The 4fσ level of NH⁷⁺ at R = 2 bohr

An electron in ℝ³ has H = −½Δ − 7/r_A − 1/r_B in atomic units, with A and B fixed 2 apart. In ξ = (r_A+r_B)/2 and η = (r_B−r_A)/2, 4fσ has axial angular momentum m = 0, no node in ξ and 3 nodes in η. We enclose the 4fσ eigenvalue E.

Bounds are rounded outwards (lower ones down, upper ones up). Gaps and percentages come from the printed numbers, unless stated otherwise.

At R = 0 the level is the 4f state of charge 8, at −2. 1sσ, 2pσ, 3dσ and 4fσ never cross, so at large R they end at −49/2 (n = 1 on A), −49/8 (n = 2 on A), −49/18 (n = 3 on A) and −49/32 (n = 4 on A), 4fσ with parabolic numbers n₁ = 0, n₂ = 3.

With E = −(1/2)p², 2r_Ar_B(H−E) splits into
X = −∂(ξ²−1)∂ + p²(ξ²−1) − 16ξ on ξ > 1 and Y = −∂(1−η²)∂ + p²(1−η²) − 12η on |η| < 1.
Let α be X's lowest eigenvalue, and β Y's fourth. Both grow with p, and they cancel at the p of 4fσ. So any p and λ with α ≥ λ ≥ −β prove E ≥ −(1/2)p², and the reverse inequalities prove the reverse.

For a lower bound take p = 2.16 and λ = −15.7, and put ν = 16/2p = 100/27 and x = 4.32(ξ−1). Expand in Laguerre functions, f = e^(−x/2) Σ cₖLₖ(x). X is the diagonal 8.64(k+1/2) − ν(ν−1) − 16, plus D†D with D = x d/dx + x/2 − 73/27. D†D is a sum of squares that link neighbouring k. Dropping the squares that reach k ≥ 3 can only lower X + 15.7. It leaves a diagonal tail ≥ 19.9 and this form, exact in the proof and rounded here:
−5.994c₀² + 2.646c₁² + 11.29c₂² + (2.704c₀ + c₁)² + (1.704c₁ + 2c₂)².
Gaussian elimination, here and below on the exact form, gives the pivots 1.32 (c₀), 0.995 (c₁), 3.62 (c₂). Each negative one counts an eigenvalue under λ, and with no negative pivot, α ≥ −15.7.

On series Σ (2l+1)uₗPₗ(η) of Legendre polynomials, Y − 15.7 has the form Σ [(2l+1)(l²+l−27.7)uₗ² + 12(l+1)(uₗ−uₗ₊₁)² + 4.6656(l+1)(l+2)(uₗ−uₗ₊₂)²/(2l+3)]. Dropping the squares that reach l ≥ 7 leaves a tail ≥ 28.3 and this symmetric 7×7 band matrix:
l | diagonal | to l+1 | to l+2 | pivot
0 | −12.59 | −12 | −3.110 | −12.6
1 | −35.50 | −24 | −5.599 | −24.1
2 | −37.39 | −36 | −7.998 | −18.2
3 | −9.933 | −48 | −10.37 | 44.4
4 | 59.42 | −60 | −12.72 | 36.4
5 | 167.7 | −72 | – | 38.0
6 | 270.6 | – | – | 24.8
With 3 negative pivots, β ≥ 15.7 and E ≥ −(1/2)(2.16)² ≥ −2.333.

For an upper bound keep every square, but set the coefficients with k ≥ 3 or l ≥ 7 to zero, which can only raise α and β. At p = 2.13, λ = −15.8 and ν = 800/213, X + 15.8 gives
−6.291c₀² + 2.229c₁² + 10.75c₂² + (2.756c₀ + c₁)² + (1.756c₁ + 2c₂)² + (0.7559c₂)²,
which is about −1.2 at (c₀, c₁, c₂) = (6, −3, 1), so α < −15.8. Y − 15.8 gives Σ [(2l+1)(l²+l−27.8)uₗ² + 12(l+1)(uₗ−uₗ₊₁)² + 4.5369(l+1)(l+2)(uₗ−uₗ₊₂)²/(2l+3)]:
l | diagonal | to l+1 | to l+2 | pivot
0 | −12.78 | −12 | −3.025 | −12.8
1 | −35.96 | −24 | −5.444 | −24.7
2 | −38.20 | −36 | −7.778 | −19.3
3 | −11.07 | −48 | −10.08 | 40.9
4 | 57.95 | −60 | −12.37 | 30.4
5 | 180.9 | −72 | – | 23.2
6 | 369.9 | – | – | −66.7
With 4 negative pivots, β < 15.8 and E < −2.268.

Keeping N Laguerre and L Legendre terms, and tuning p, gives these bounds on E. The spreads are the distances between the two bounds on α, and on β, at the true p.
N | L | α spread | β spread | lower | upper | gap/(−E) | time
0 | 0 | – | – | −32.1 | none | – | 6 ms
2 | 5 | 0.7 | 2 | −2.71 | −2.08 | 28% | 10 ms
3 | 7 | 0.005 | 0.1 | −2.317 | −2.286 | 1.4% | 7 ms
3 | 9 | 0.005 | 0.0004 | −2.2907 | −2.2892 | 0.066% | 7 ms
4 | 9 | 4×10⁻⁶ | 0.0004 | −2.28979 | −2.28968 | 0.0048% | 8 ms
4 | 11 | 4×10⁻⁶ | 3×10⁻⁷ | −2.2896885 | −2.2896874 | 4.8×10⁻⁵% | 8 ms
5 | 11 | 5×10⁻⁸ | 3×10⁻⁷ | −2.289687857 | −2.289687764 | 4.1×10⁻⁶% | 9 ms
The first row, with no squares, solves 2p + 8/p − 64/p² = 16. With long cuts but one whole group of squares omitted, the bound is −8.43 without 12(1−η) (268% too low), −3.49 without D†D (52% too low) and −3.13 without p²(1−η²) (37% too low).

Uncertified, the eigenfunctions of X and Y for 4fσ have ⟨ξ⟩ = 1.555, ⟨ξ²⟩ = 2.632, ⟨η⟩ = −0.292 and ⟨η²⟩ = 0.563. So ⟨1/r_A⟩ = (1.555 − 0.292)/(2.632 − 0.563) = 0.610, ⟨1/r_B⟩ = (1.555 + 0.292)/(2.632 − 0.563) = 0.893. Their unrounded values give ⟨−½Δ⟩ = 2.88 and, by the virial theorem, dE/dR = −0.29.

Changing the number of ξ nodes from 0, cuts that reach a gap of 0.01% before rounding give:
level | ξ, η nodes | p | N | L | E
4fσ | 0, 3 | 2.1 | 4 | 9 | [−2.2898, −2.2896]
5fσ | 1, 3 | 1.7 | 5 | 9 | [−1.4115, −1.4113]
6fσ | 2, 3 | 1.4 | 6 | 9 | [−0.95964, −0.95962]
7fσ | 3, 3 | 1.2 | 9 | 8 | [−0.69570, −0.69563]
8fσ | 4, 3 | 1.0 | 13 | 8 | [−0.52771, −0.52767]
Written as −64/(2(n−δ)²), their midpoints have the quantum defects δ ≈ 0.262, 0.238, 0.225, 0.218 and 0.213.